Weighted clusters for the spin-1/2 ring-exchange model on the breathing pyrochlore lattice, J = (0.6, 1), K = 0.1

Spins 1/2 sit on the infinite breathing pyrochlore lattice. Its 3D cell has four sites (A1 to A4), and A2(0,0,1) is A2 shifted by (0,0,1) cells. Each cell's twelve bonds form two symmetry classes:
class 1, J₁ = 0.6: A1–A2, A1–A3, A1–A4, A2–A3, A2–A4, A3–A4 (making tetrahedra)
class 2, J₂ = 1: A1–A2(0,0,1), A1–A3(0,−1,0), A1–A4(−1,0,0), A2–A3(0,−1,−1), A2–A4(−1,0,−1), A3–A4(−1,1,0) (making tetrahedra)
H = Σ J Sᵢ·Sⱼ + K Σ R counts each bond once, with K = 0.1 and ħ = 1. Each cell has a term R on the rings A1–A2(0,0,1)–A3(0,−1,0)–A4(−1,0,0), A1–A2(0,0,1)–A4(−1,0,0)–A3(0,−1,0) and A1–A3(0,−1,0)–A2(0,0,1)–A4(−1,0,0). It is the cyclic permutation of the four spins plus its inverse. Bound the ground-state energy per site, e.

Bounds are rounded outwards (lower ones down, upper ones up). Unless stated otherwise, gaps and percentages come from the printed numbers.

Let c₁, c₂ be the means of ⟨S·S⟩ over each class and r that of ⟨R⟩ over the rings. Then e = 0.9 c₁ + 1.5 c₂ + 0.075 r. One bond has S·S = −3/4, 1/4 at total spin 0, 1, with levels −0.45, 0.15 in class 1; −0.75, 0.25 in class 2. R lies between −2 and 2. Term by term, e ≥ −(3/2) × 0.45 − (3/2) × 0.75 − (3/4) × 0.2 = −1.9500.

Any state bounds e from above. These repeat a unit along the given cell vectors, perhaps with commuting or disjoint gates on top, so that interval arithmetic can evaluate them on the infinite lattice.
optimized unit | repeated by | e ≤
four unentangled spins | (1,0,0) (0,1,0) (0,0,1) | −0.2166
one 16-site cluster | (1,1,1) (1,−1,1) (1,−1,−1) | −0.4008
one 16-site cluster joined by four 4-site gates | (1,1,1) (1,−1,1) (1,−1,−1) | −0.4063

For Anderson's cluster bound, spread one cell's total couplings, 3.6 for c₁, 6 for c₂ and 0.3 for r, over the matching terms in a cluster, to make an operator W. Averaged over its symmetry copies, ⟨W⟩ = 4e in the ground state, so e ≥ λ/4 for its lowest eigenvalue λ. The weights can be tuned, and other terms added with weights that cancel over equivalent places, since neither changes that average. These are six of 44 clusters tried with tuned weights, each the best trade-off of bound and simplicity in its size range, except III, picked as a weaker contrast:
I, A1 with its six neighbours: A1, A2, A3, A4, A2(0,0,1), A3(0,−1,0), A4(−1,0,0)
II, A1 with its six neighbours and one further site: A1, A2, A3, A4, A2(0,0,1), A3(0,−1,0), A4(−1,0,0), A1(0,0,−1)
III, a class-2 bond with four of its eight neighbours and two further sites: A1, A2(0,0,1), A3(0,−1,0), A4(−1,0,0), A2, A1(0,0,1), A3(−1,0,0), A4(0,−1,0)
IV, A1 with its six neighbours and three further sites: A1, A2, A3, A4, A2(0,0,1), A3(0,−1,0), A4(−1,0,0), A1(−1,0,0), A1(0,−1,0), A1(0,0,1)
V, A1 with its six neighbours and six further sites: A1, A2, A3, A4, A2(0,0,1), A3(0,−1,0), A4(−1,0,0), A1(0,0,−1), A3(0,−1,−1), A4(−1,0,−1), A1(0,0,1), A3(0,0,1), A4(0,0,1)
VI, a class-1 bond with its eight neighbours and six further sites: A1, A2, A3, A4, A1(0,0,−1), A2(0,0,1), A1(0,0,1), A2(0,0,−1), A3(0,−1,0), A4(−1,0,0), A3(0,−1,−1), A4(−1,0,−1), A3(0,0,1), A3(0,0,−1), A4(0,0,1), A4(0,0,−1)

The table has certified lower bounds on e, with the number of free weights in brackets. The gap is from a row's best bound to the best trial state's energy, relative to 0.4251, that state's depth below the infinite-temperature energy 0.01875.
cluster | sites | bonds by class | equal weights | tuned weights | added pair terms | added four-site terms | gap | seconds
I | 7 | 6+6 | −0.5152 | −0.4710 (2) | none free | none free | 15% | <0.1
II | 8 | 6+7 | −0.6080 | −0.4710 (7) | −0.4710 (12) | −0.4710 (57) | 15% | 0.2
III | 8 | 4+6 | −0.8092 | −0.8092 (1) | none free | −0.8092 (2) | 95% | 0.2
IV | 10 | 9+6 | −0.5747 | −0.4710 (3) | −0.4710 (5) | −0.4710 (15) | 15% | 0.3
V | 13 | 12+12 | −0.5097 | −0.4663 (15) | −0.4655 (31) | not run | 14% | 6
VI | 16 | 18+12 | −0.5076 | −0.4657 (9) | −0.4648 (19) | not run | 14% | 29
On VI, tuned weights close 41% of the gap from −0.5076 and added pair terms 0.89%. The 7 sites of I beat the 8 of III by 0.3382.

Number the sites of V from 1 to 13. Each row's terms share its weight evenly.
for | terms | equal weight | mean in a ground state of that W | tuned weight
c₁ | 1–2 | 0.3 | −0.242 | 0.5961
c₁ | 1–3, 1–4 | 0.6 | 0.000 | 0.7215
c₁ | 2–3, 2–4 | 0.6 | 0.000 | 0.6761
c₁ | 3–4 | 0.3 | −0.750 | 0.1565
c₁ | 5–11 | 0.3 | −0.195 | 0.377
c₁ | 5–12, 5–13 | 0.6 | −0.122 | 0.7539
c₁ | 11–12, 11–13 | 0.6 | −0.208 | 0.2126
c₁ | 12–13 | 0.3 | −0.334 | 0.1063
c₂ | 1–5 | 0.5 | −0.533 | 1.0261
c₂ | 1–6, 1–7 | 1 | 0.000 | 1.3376
c₂ | 2–8 | 0.5 | −0.427 | 0.3954
c₂ | 2–9, 2–10 | 1 | −0.125 | 0.7907
c₂ | 5–6, 5–7 | 1 | 0.000 | 1.5275
c₂ | 6–7 | 0.5 | −0.750 | 0.439
c₂ | 8–9, 8–10 | 1 | −0.139 | 0.3225
c₂ | 9–10 | 0.5 | −0.473 | 0.1612
r | 1–5–6–7, 1–5–7–6, 1–6–5–7 | 0.15 | −0.145 | 0.2251
r | 8–2–9–10, 8–2–10–9, 8–9–2–10 | 0.15 | −0.048 | 0.0749
Equal weights let c₂ be −0.750 on 6–7 but 0.000 on the equivalent 5–6. Tuning gives these two terms the weights 0.44 and 0.76, and both means become −0.206 in a mixture of the tuned W's lowest states. For total Sᶻ = 3/2, 5/2, 7/2, 9/2, 11/2, W's lowest levels are −1.8650, −1.8650, −1.8650, −1.4485, −0.0116, and no other sector goes below the least of them. With these rounded weights, interval Cholesky factorization proves W ≥ −1.8651, so e ≥ −0.4663.

That optimum still tells apart operators that the lattice makes equivalent. Added terms equalize the sets (a) and (b) in turn, each the best of up to four tried, using 13 of the 16 further free weights.
set | added terms | mean just before its turn | weight
(a) | S·S on 1–9, 1–10 | 0.034 | −0.0187
(a) | S·S on 1–12, 1–13 | 0.025 | 0.1097
(a) | S·S on 2–6, 2–7 | 0.053 | −0.1727
(a) | S·S on 3–5, 4–5 | 0.059 | −0.0853
(a) | S·S on 3–7, 4–6 | 0.033 | −0.1537
(a) | S·S on 3–8, 4–8 | 0.049 | 0.0394
(a) | S·S on 3–10, 4–9 | 0.044 | 0.0203
(a) | S·S on 6–11, 7–11 | 0.049 | 0.1474
(a) | S·S on 6–13, 7–12 | 0.049 | 0.1136
(b) | S·S on 1–8 | 0.004 | 0.0036
(b) | S·S on 1–11 | 0.012 | 0.0731
(b) | S·S on 2–5 | 0.013 | −0.0803
(b) | S·S on 3–6, 4–7 | 0.008 | −0.1537
(b) | S·S on 3–9, 4–10 | 0.025 | 0.0299
(b) | S·S on 6–12, 7–13 | 0.019 | 0.1274
The 18 earlier weights are now 0.5194, 0.588, 0.6917, 0.1593, 0.4512, 0.8686, 0.2167, 0.1051, 1.0253, 1.2005, 0.4146, 0.8134, 1.6228, 0.437, 0.3257, 0.1607, 0.2089, 0.0911. With this rounding, W ≥ −1.8620, so e ≥ −0.4655, a gain of 0.0008. With unrounded weights, the two steps bring 68% and 32% of the gain.

The best lower bound is the table's entry for VI with added pair terms, whose certificate isn't printed. So −0.4648 ≤ e ≤ −0.4063, which is 0.1897 to 0.2482 below the unentangled state's −0.2166. Diagonalizing 20 sites with periods (1,0,2) (1,−1,−1) (0,2,1) gives an uncertified −0.4454.
uncertified mean | optimum of cluster VI | best trial state | difference × coefficient in e
c₁ | −0.1592 | −0.1105 | 0.0438
c₂ | −0.2060 | −0.1949 | 0.0167
r | −0.1660 | −0.1944 | −0.0021
The last column adds up to 0.0584, which differs from cluster VI's gap of 0.0585 owing to rounding.

Retuning cluster V, without added terms, at other values of K gives these bounds, beside its uncertified means:
K | e ≥ | c₁ | c₂ | r
−0.5 | −0.5206 | −0.18 | 0.23 | 1.89
−0.3 | −0.4359 | −0.12 | −0.23 | −0.05
−0.1 | −0.4471 | −0.14 | −0.22 | −0.10
0.3 | −0.4997 | −0.19 | −0.17 | −0.30
0.5 | −0.5617 | −0.21 | −0.12 | −0.49
0.9 | −0.7338 | −0.19 | −0.09 | −0.62
Used as a trial state at another K, the original ground state has energy e + (0.75 r)(K − 0.1), which can't be below that row's bound. Since e ≤ −0.4063, K = 0.5 gives r ≥ (−0.5617 + 0.4063)/0.3 ≥ −0.518 and K = −0.3 gives r ≤ (−0.4359 + 0.4063)/(−0.3) ≤ 0.099.